Certifying the spin gap of a C₁₂H₁₂ hydrocarbon with one square in the Hubbard model

The molecule is C₁₂H₁₂, with the SMILES C=CC=CC=CC=CC1=CC=C1. Its 12 carbons, numbered in that order, have one π orbital each, and the 12 bonds are 1–2–…–12 and 9–12. The Hamiltonian is H = −t Σ hᵢⱼ + U Σ nᵢ↑nᵢ↓, where hᵢⱼ = Σσ (c†ᵢσ cⱼσ + h.c.) hops along a bond. Here t = 1 and U = 1.5, so energies are in units of t.

For 12 π electrons in this finite lattice model, E(S) is the lowest energy with total spin S. Which spin lies lowest, and by how much?

Bounds are rounded outwards (lower ones down, upper ones up). Gaps and ratios come from the rounded numbers.

The Hückel levels are ±2.197, ±1.862, ±1.522, ±1.054, ±0.528 and 0 (twice), so 12 free electrons leave an open shell, with two in the two orbitals at 0. That level is spanned by |1⟩ − |3⟩ + |5⟩ − |7⟩ + |9⟩ − |11⟩ and |10⟩ − |12⟩, which share no atom. Atoms 1, 3, 5, 7, 9 and 11 form one sublattice, against six in the other, so Lieb's theorem gives S = 0, but not the size of the gap. The table has the first four of the seven possible spins.

S | multiplets | free electrons | E(S) ≤ (Lanczos vector)
0 | 226,512 | −14.33 | −10.6070
1 | 382,239 | −14.33 | −10.5624
2 | 196,625 | −13.27 | −9.7699
3 | 44,044 | −11.16 | −8.1910

The trial states suggest Δ = E(1) − E(0) ≈ 0.0446, but a positive lower bound on Δ needs a lower bound on E(1) above −10.6070. We minimize ⟨H⟩ over moments for which ⟨A†B⟩ is a positive semidefinite matrix, and verify the dual solution in interval arithmetic. The sector enters as ⟨A†Z⟩ = 0 for Z = Σnᵢ − 12 and the total Sᶻ − S and S⁺, which annihilate a multiplet's top state. Moments are averaged over particle–hole conjugation and the symmetry (10↔12). Rung 0 draws A and B from 1, cᵢσ, nᵢ, nᵢ↑nᵢ↓, cᵢ↑cᵢ↓ and the spins Sᵢ, and each later rung adds a family, all together with adjoints, spin-rotated images and i ↔ j.

rung | added | moments | seconds | E(0) ≥ | E(1) ≥ | Δ ≥ | Δ ≤
0 | – | 265 and 469 | 0.3 | −14.3258 | −14.3258 | −3.7188 | 3.7634
1 | nᵢ↓cᵢ↑ on the 12 atoms | 346 and 636 | 0.4 | −11.1739 | −10.9510 | −0.3440 | 0.6115
2 | Sᶻᵢcⱼ↑ + S⁻ᵢcⱼ↓ on the 12 bonds | 615 and 1205 | 2.1 | −10.8345 | −10.7434 | −0.1364 | 0.2721
3 | Sᶻᵢcₖ↑ + S⁻ᵢcₖ↓ on the 11 pairs i, k two bonds apart | 1027 and 2060 | 8.5 | −10.7533 | −10.6794 | −0.0724 | 0.1909
4 | c†ᵢσ cⱼσ′ and cᵢσ cⱼσ′ on the 12 bonds | 1340 and 2789 | 14 | −10.7479 | −10.6700 | −0.0630 | 0.1855
5 | nᵢcⱼ↑ on the 12 bonds | 1870 and 3892 | 38 | −10.7363 | −10.6568 | −0.0498 | 0.1739

No rung proves Δ > 0: the last leaves 0.0944 between the bounds on E(1), which is 2.1 times the expected gap. The differences of each rung's two lower bounds, 0.2229, 0.0911, 0.0739, 0.0779 and 0.0795 from rung 1 on, are only estimates. At rung 3, a rotation-invariant mixture with only ⟨S²⟩ ≥ 2 has 1027 moments and gives E(1) ≥ −10.7533, a loss of 0.0739. Keeping Sᶻ = 1 but dropping the condition on S⁺ gives −10.6795, a loss of 0.0001.

Some uncertified moments at rung 5, beside the symmetry-averaged trial states', are:

moment | S = 0, optimum | S = 0, trial | S = 1, optimum | S = 1, trial
⟨Sᶻ₁⟩ | 0.000 | 0.000 | 0.118 | 0.117
⟨Sᶻ₂⟩ | 0.000 | 0.000 | −0.023 | −0.031
⟨Sᶻ₃⟩ | 0.000 | 0.000 | 0.105 | 0.115
⟨Sᶻ₄⟩ | 0.000 | 0.000 | −0.020 | −0.037
⟨Sᶻ₅⟩ | 0.000 | 0.000 | 0.095 | 0.114
⟨Sᶻ₆⟩ | 0.000 | 0.000 | −0.014 | −0.036
⟨Sᶻ₇⟩ | 0.000 | 0.000 | 0.090 | 0.109
⟨Sᶻ₈⟩ | 0.000 | 0.000 | −0.008 | −0.026
⟨h₁₂⟩ | 1.562 | 1.603 | 1.546 | 1.588
⟨h₂₃⟩ | 1.030 | 0.991 | 1.043 | 1.008
⟨h₃₄⟩ | 1.341 | 1.374 | 1.311 | 1.341
⟨h₄₅⟩ | 1.152 | 1.123 | 1.172 | 1.157
⟨h₅₆⟩ | 1.262 | 1.284 | 1.226 | 1.235
⟨h₆₇⟩ | 1.212 | 1.200 | 1.239 | 1.251
⟨h₇₈⟩ | 1.209 | 1.212 | 1.170 | 1.151
⟨h₈₉⟩ | 1.245 | 1.246 | 1.275 | 1.307
electrons per orbital at −1.054 | 1.955 | 1.950 | 1.951 | 1.952
electrons per orbital at −0.528 | 1.896 | 1.905 | 1.870 | 1.915
electrons per orbital at 0.000 | 1.000 | 1.000 | 1.000 | 1.000
electrons per orbital at 0.528 | 0.104 | 0.095 | 0.130 | 0.085

For other values of U the first rungs give these lower bounds on Δ.

U | E(0) ≤ | E(1) ≤ | difference | rung 1 | rung 2 | rung 3
1 | −11.727 | −11.705 | 0.022 | −0.182 | −0.080 | −0.039
2 | −9.607 | −9.534 | 0.073 | −0.500 | −0.190 | −0.106
4 | −6.687 | −6.527 | 0.160 | −0.866 | −0.324 | −0.161
8 | −3.923 | −3.778 | 0.145 | −0.828 | −0.320 | −0.102
16 | −2.076 | −1.992 | 0.084 | −0.508 | −0.205 | −0.034